Saturation field of competing exchange on the stacked Lieb lattice, J = (0.6, 1, −1)

Spins 1/2 sit on the infinite stacked Lieb lattice (identical layers directly above each other). Its 3D cell has three sites (A, B1, B2), and B1(0,1,0) is B1 shifted by (0,1,0) cells. Each cell's seven bonds form three symmetry classes:
class 1, J₁ = 0.6: A–B1, A–B1(0,1,0), A–B2, A–B2(1,0,0) (in a layer, making sheets)
class 2, J₂ = 1: A–A(0,0,1) (between layers, making chains)
class 3, J₃ = −1: B1–B1(0,0,1), B2–B2(0,0,1) (between layers, making chains)
H = Σ J Sᵢ·Sⱼ − h Σ Sᶻᵢ counts each bond once, with ħ = 1. Bound h*, the least h at which the fully polarized state is a ground state.

Bounds are rounded outwards (lower ones down, upper ones up). Gaps come from the printed bounds.

Let p₁, p₂, p₃ average the singlet projector Π = 1/4 − S·S by class, and n average ν = 1/2 − Sᶻ. A cell's energy exceeds the polarized state's by −2.4 p₁ − p₂ + 2p₃ + 3hn. Since 0 ≤ Πᵢⱼ ≤ νᵢ + νⱼ, and the antiferromagnetic couplings sum to 4.4 at A and 1.2 at B1, h* ≤ 4.4.

Give a magnon, or one flipped spin, the amplitudes u = 8, −1, −1 on A, B1, B2, changing sign with each step along the third axis. A bond's Π is then (Δu)²/2, and by class Σ(Δu)² is 4 × 9² = 324, 256 and 2 × 2² = 8. So h* ≥ (0.6 × 324 + 256 − 8)/(2 × 66) = 553/165 > 3.351.

A search for compact bound states of two, three or four magnons found none that beats one magnon.

Spread the coefficients of −2.4 p₁ − p₂ + 2p₃ + 3hn over a cluster to make an operator W, perhaps with added terms whose weights cancel over equivalent places. If W ≥ 0, then summing its symmetry copies shows that no state lies below the polarized one, so h* ≤ h. Here is one of 10 clusters tried with tuned weights, the best trade-off of bound and simplicity in its size range:
I, a square: A, B1, B1(0,0,1), A(0,0,1)
The table has the best h at which a search by Newton's method certified each, to 0.001, with the number of free weights in brackets.
cluster | sites | equal weights | tuned weights | added pair terms | added three-site terms | gap relative to 3.351 | seconds
I | 4 | 3.352 | none free | none free | none free | 0.030% | <0.1

At h = 3.36, number the sites of I from 1 to 4 and share out these weights evenly:
Π, class 1, total −2.4: −2.4 over 1–2, 3–4
Π, class 2, total −1: −1 over 1–4
Π, class 3, total 2: 2 over 2–3
ν, A sites, total 3.36: 3.36 over 1, 4
ν, B sites, total 6.72: 6.72 over 2, 3
With 1 to 4 flipped spins, W's lowest levels are 0.0043, 1.8, 5.9, 10. Interval Cholesky factorization proves W ≥ 0.0043 outside the polarized state, where it vanishes, so h* ≤ 3.36. The table's 3.352 comes from a separate certificate at that h, with equal weights.

The best upper bound is the table's entry for I with equal weights, whose certificate isn't printed. So 3.351 ≤ h* ≤ 3.352. The two sides are only 0.001 apart.